36 bosons on Haldane's sphere at 2l = 16 with V₀ and V₂ repulsion

N = 36 bosons share the 17 orbitals of one Landau level on a sphere, a finite shell with l = 8. That is the value 2l = (1/2) N − 2 of the Read–Rezayi ν = 2 state. With n_m the number of pairs of angular momentum 2l − m (m even), and Haldane's pseudopotentials V_m as coefficients,
H = n₀ + 0.25 n₂.
Bound the ground-state energy E.

Bounds are rounded outwards (lower ones down, upper ones up), and the certificate's constant down. Gaps come from the printed numbers.

The 9 numbers n_m ≥ 0 sum to 630. Spread evenly over the pair states they give 165.74, the mean energy of all 1.0×10¹³ states. The occupations 5 0 0 0 0 0 18 0 0 0 0 0 0 0 13 0 0 of the L_z orbitals give E ≤ 121.02. An unrestricted condensate (0.2 s) gives E ≤ 125.34. Gaps to the best upper bound are given as shares of the 44.72 gained below that mean.

Minimizing ⟨H⟩ over mean n_m, under conditions that every state obeys, bounds E from below. The rank-k density multipole has the square G_k = 36 + 2 Σ R_k(m) n_m ≥ 0, where the 6j symbol in R_k(m) = 17(−1)^m{8 8 16−m; 8 8 k} makes it a polynomial in x = (16 − m)(17 − m)/144 − 1: R₁ = x, R₂ = (144 x² + x − 48)/95.
The G_k with k ≤ 1 leave the bound at the trivial 0.
With G₁ and G₂ alone, the minimum 59.08 has n₂ ≈ 236.34, n₄ ≈ 246.77 and n₁₆ ≈ 146.89, where R₂ ≈ −0.182, −0.494, 1.000 and G₁ = G₂ = 0. Dually, with rounded multipliers, every V_m ≥ 0.1142 + 0.4159 R₁ + 0.3016 R₂, and Σ R_k n_m ≥ −18, so E ≥ 630·0.1142 − 18·0.7175 ≥ 59.03.
With G₁, …, G₃ alone, the minimum 103.55 has n₀ ≈ 67.78, n₂ ≈ 143.10, n₄ ≈ 193.32 and n₁₀ ≈ 225.80, where R₃ ≈ 0.491, −0.461, −0.145, 0.189 and G₁ = G₂ = G₃ = 0. Dually, again with rounded multipliers, every V_m ≥ 0.1950 + 0.4716 R₁ + 0.4208 R₂ + 0.1839 R₃, so E ≥ 630·0.1950 − 18·1.0763 ≥ 103.47.
With G₁, …, G₄ alone, the minimum 103.71 has n₀ ≈ 74.37, n₂ ≈ 117.39, n₄ ≈ 221.61, n₁₀ ≈ 197.45 and n₁₂ ≈ 19.18, where R₄ ≈ 0.304, −0.285, 0.346, −0.423, −0.024 and G₁ = G₂ = G₃ = G₄ = 0.
With G₁, …, G₆ alone, the minimum 103.80 has n₀ ≈ 74.02, n₂ ≈ 119.16, n₄ ≈ 218.99, n₁₀ ≈ 207.22, n₁₂ ≈ 5.31 and n₁₆ ≈ 5.31, where R₆ ≈ 0.079, 0.348, −0.214, −0.104, −0.423, 1.000 and G₁ = G₂ = G₃ = G₄ = G₆ = 0.
Each row gives the bound, and the multipole that its minimum violates most, both from unrounded n_m.
conditions | E ≥ | gap | worst multipole | time
G_k, k ≤ 1 | 0.00 | 271% | G₂ = −555 | <1 ms
G_k, k ≤ 2 | 59.08 | 139% | G₃ = −547 | <1 ms
G_k, k ≤ 3 | 103.55 | 39% | G₇ = −61 | <1 ms
G_k, k ≤ 4 | 103.71 | 39% | G₇ = −71 | <1 ms
G_k, k ≤ 5 | 103.71 | 39% | G₇ = −71 | <1 ms
G_k, k ≤ 6 | 103.80 | 39% | G₇ = −94 | 1 ms
G_k, k ≤ 8 | 104.89 | 36% | all ≥ 0 | 1 ms

A rounded certificate for the full linear program subtracts
0.231 G₁ + 0.202 G₂ + 0.105 G₃ + 0.005 G₄ + 0.017 G₇
from H, leaving the constant −20.16000 and pair energies ≥ 0.19802. So E ≥ 630·0.19802 − 20.16000 ≥ 104.59. The best trial state's excess of 16.43 over that sits, by unrounded values, in G₂ (35%), G₁ (34%), G₃ (20%) and G₇ (7%), with the other 4% in smaller terms. The unrounded certificate, which isn't printed, proves the stronger 104.89.

In all, 104.89 ≤ E ≤ 121.02, with the lower bound from the unrounded certificate.

The mean n_m at each optimum, and the structure factor from all the unrounded n_m (uncertified):
m | x | spread evenly | linear program | best trial
0 | 0.89 | 135.88 | 71.51 | 88.27
2 | 0.46 | 119.41 | 133.53 | 130.98
4 | 0.08 | 102.94 | 192.42 | 156.91
6 | −0.24 | 86.47 | 0 | 41.64
8 | −0.50 | 70.00 | 65.85 | 60.09
10 | −0.71 | 53.53 | 115.54 | 88.21
12 | −0.86 | 37.06 | 51.15 | 62.56
14 | −0.96 | 20.59 | 0 | 1.34
16 | −1.00 | 4.12 | 0 | 0
G_k/36 for k = 1, …, 12, linear program: 0, 0, 0, 0, 7.39, 1.03, 0, 3.79, 5.05, 5.37, 3.43, 1.65.
Best trial: 0.67, 0.79, 0.87, 0.89, 5.95, 1.06, 1.95, 3.26, 4.05, 4.63, 2.98, 2.76.

Adding ⟨H⟩ ≤ 121.02 and extremizing each quantity proves that every ground state has 58.70 ≤ ⟨n₀⟩ ≤ 119.37, 6.61 ≤ ⟨n₂⟩ ≤ 222.23, ⟨G₅⟩ ≤ 301.06 and G₁ ≤ 69.9. As L(L + 1) = 72 G₁, its angular momentum is L ≤ 70, out of a possible 288.